Moment hierarchy for the spin-1 Heisenberg model on the kagome lattice with bonds across the hexagons, J = (1, 1)

Spins 1 sit on the infinite kagome lattice with bonds across the hexagons. Its 2D cell has three sites (A1 to A3), and A2(0,1) is A2 shifted by (0,1) cells. Each cell's nine bonds form two symmetry classes:
class 1, J₁ = 1: A1–A2, A1–A2(0,1), A1–A3, A1–A3(−1,1), A2–A3, A2–A3(−1,0) (making a connected net)
class 2, J₂ = 1: A1–A1(1,0), A2–A2(1,−1), A3–A3(0,1) (diameters of the hexagons, making chains)
H = Σ J Sᵢ·Sⱼ counts each bond once, with ħ = 1. Bound the ground-state energy per site, e.

Bounds and proved ranges are rounded outwards (lower ends down, upper ends up), and a tiny safety margin can shift even round values. Gaps and percentages come from the printed numbers.

Let c₁, c₂ be the means of ⟨S·S⟩ over each class. Then e = 2c₁ + c₂. Squares give a first bound. Their four-spin terms cancel by S×S = iS, and an unbonded pair is given its extreme S·S.
Let S be A1's spin, and L₁ the sum over A2, A2(0,1), A3, A3(−1,1) and L₂ the sum over A1(1,0), A1(−1,0). For U = −6S − 0.9 L₁ − 1.1 L₂ + iS×(L₁ + L₂) and V = 6 + S·(L₁ + L₂),
  0 ≤ U†·U + V² = 108 + 32S·L₁ + 34S·L₂ + 2.81 L₁² + 5.98 L₁·L₂ + 3.21 L₂².
On average S·L₁ = 4c₁, S·L₂ = 2c₂, L₁² ≤ 16 + 4c₁, L₁·L₂ ≤ 8 and L₂² ≤ 6, so 139.24 c₁ + 68c₂ ≥ −220.06.
Multiplying by 0.01436 gives e ≥ −3.16007 + R, with the remainder R = 0.00052 c₁ + 0.02352 c₂ (rounded away from zero). Since c₁ ≥ −2 and c₂ ≥ −2, R ≥ −0.04808. So e ≥ −3.2082.

Any state bounds e from above. These repeat a unit along the given cell vectors, perhaps with commuting or disjoint gates on top, so that interval arithmetic can evaluate them on the infinite lattice.
optimized unit | repeated by | e ≤
twelve unentangled spins | (2,0) (0,2) | −2 + 10⁻⁶
twelve spins with 36 commuting gates exp(−iθSᶻSᶻ), one a bond, in local axes | (2,0) (0,2) | −2.2483
two 10-site and one 4-site cluster | (2,0) (2,−4) | −2.1482
one 10-site and one 2-site cluster joined by two 3-site and three 2-site gates | (2,0) (0,2) | −2.2259

The matrix ⟨P†Q⟩ over any list of operators is positive semidefinite in every state. A ground state averaged over symmetries keeps its energy, so entries can be equated under translations and 12 point operations, and many vanish or coincide by spin symmetries and time reversal. Optimizing over the remaining entries, or moments, is a semidefinite program, whose dual certificate is verified in interval arithmetic. The list is centred on A1, with 1 included, and reach is the sum of an operator's sites' distances from the centre, in bonds. For example, with A1, A2, A1(1,0) as sites 0 to 2, the matrix's real part, summed over components, includes
P \ Q | S₀ | S₁ | S₂ | iS₀×S₁ | iS₀×S₂
S₀ | 2 | c₁ | c₂ | −c₁ | −c₂
S₁ | c₁ | 2 | ⟨S₁·S₂⟩ | c₁ | 0
S₂ | c₂ | ⟨S₁·S₂⟩ | 2 | 0 | c₂
iS₀×S₁ | −c₁ | c₁ | 0 | 4 − c₁ − ⟨(S₀·S₁)²⟩ | 2⟨S₁·S₂⟩ − Re⟨(S₀·S₁)(S₀·S₂)⟩
iS₀×S₂ | −c₂ | 0 | c₂ | 2⟨S₁·S₂⟩ − Re⟨(S₀·S₁)(S₀·S₂)⟩ | 4 − c₂ − ⟨(S₀·S₂)²⟩

rung | operators added (how many) | moments | e ≥ | relative gap to −2.2483 | uncertified c₁, c₂ | seconds
1 | Sᵢ to reach 1 (7) | 6 | −4.0001 | 78% | −1.00, −2.00 | <0.1
2 | Sᵢ to reach 3 (53) | 47 | −4.0001 | 78% | −1.00, −2.00 | <0.1
3 | Sᵢ·Sⱼ on bonds to reach 5 (100) | 241 | −4.0001 | 78% | −1.00, −2.00 | 0.1
4 | Sᵢ×Sⱼ on bonds to reach 4 (50) | 389 | −2.5407 | 13% | −0.66, −1.22 | 0.4
5 | rank-2 SᵢSⱼ on bonds to reach 4 (50) | 389 | −2.5407 | 13% | −0.66, −1.22 | 0.4
6 | products of spins two steps apart to reach 2 (93) | 1131 | −2.4981 | 11% | −0.65, −1.19 | 1
7 | three-spin products to reach 2 (60) | 1356 | −2.4803 | 10% | −0.64, −1.20 | 2
8 | Sᵢ to reach 5 (161); Sᵢ·Sⱼ on bonds to reach 10 (406); Sᵢ×Sⱼ on bonds to reach 6 (116); rank-2 SᵢSⱼ on bonds to reach 6 (116); products of spins two steps apart to reach 3 (189); three-spin products to reach 3 (164) | 6524 | −2.4424 | 8.6% | −0.63, −1.18 | 130
Rank 2 is the symmetric traceless part of the tensor product, and pairs two steps apart get all three products. Three-spin products live on connected triples, as Sᵢ(Sⱼ·Sₖ) and Sᵢ·(Sⱼ×Sₖ). The levels of a two-arm star require 2c₂ ≥ −3, but rungs 1, 2 and 3 have −4.00, −4.00 and −4.00. Rung 4 has −2.44.

Starting from rung 7's −2.4803, each group of operators is either dropped or extended by one shell, and the extensions' gains were used to choose rung 8:
operators | e ≥ if dropped | next reach (how many) | moments | e ≥ if extended
Sᵢ | −2.6214 | 4 (99) | 1872 | −2.4709
Sᵢ·Sⱼ on bonds | −2.5139 | 6 (116) | 1434 | −2.4802
Sᵢ×Sⱼ on bonds | −2.6031 | 5 (100) | 1904 | −2.4682
rank-2 SᵢSⱼ on bonds | −2.4803 | 5 (100) | 1904 | −2.4803
products of spins two steps apart | −2.5148 | 3 (189) | 1809 | −2.4758
three-spin products | −2.4981 | 3 (164) | 2400 | −2.4656
Dropping Sᵢ costs most, 0.1411 or 61% of that rung's gap. Of the extensions that were run, that of three-spin products gains most, 0.0147 or 6.3% of that rung's gap.

Rung 8 raises the −3.2082 worked out above to −2.4424, with a separate certificate that isn't printed. So −2.4424 ≤ e ≤ −2.2483, which is 0.2483 to 0.4424 below the unentangled state's −2. Diagonalizing 9 sites with periods (1,1) (1,−2) gives an uncertified −2.0000, which the upper bound rules out for the infinite lattice. Minimizing and maximizing a mean under rung 7 and e ≤ −2.2483 bounds it too.
symmetry-averaged mean | rung 8, uncertified | best trial state | proved range
c₁ | −0.630 | −0.550 | −0.743 to −0.426
c₂ | −1.181 | −1.148 | −1.396 to −0.763
S·S on A1–A2(1,0) (2 steps) | 0.506 | not run | 0.294 to 0.775
S·S on A1–A1(0,1) (2 steps) | 0.005 | not run | −0.297 to 0.244
S·S on A1–A2(0,−1) (3 steps) | −0.406 | not run | −0.757 to 0.453
S·S on A1–A1(1,1) (3 steps) | 0.006 | not run | −0.597 to 0.738
S·S on A1–A1(0,2) (4 steps) | 0.802 | not run | not run

At other values of J₂, rung 7 and a state with commuting gates, its repeating unit and angles chosen afresh for each row, give these bounds, beside the rung's uncertified means:
J₂ | e ≥ | e ≤ | relative gap | c₁ | c₂ | S·S on A1–A2(1,0)
0.25 | −1.6774 | −1.4484 | 16% | −0.74 | −0.83 | 0.47
0.5 | −1.9141 | −1.6974 | 13% | −0.70 | −1.04 | 0.50
0.75 | −2.1873 | −1.9663 | 11% | −0.67 | −1.14 | 0.51
1.25 | −2.7857 | −2.5392 | 9.7% | −0.62 | −1.24 | 0.51
1.5 | −3.0999 | −2.8363 | 9.3% | −0.60 | −1.27 | 0.50
2 | −3.7458 | −3.4428 | 8.8% | −0.56 | −1.31 | 0.49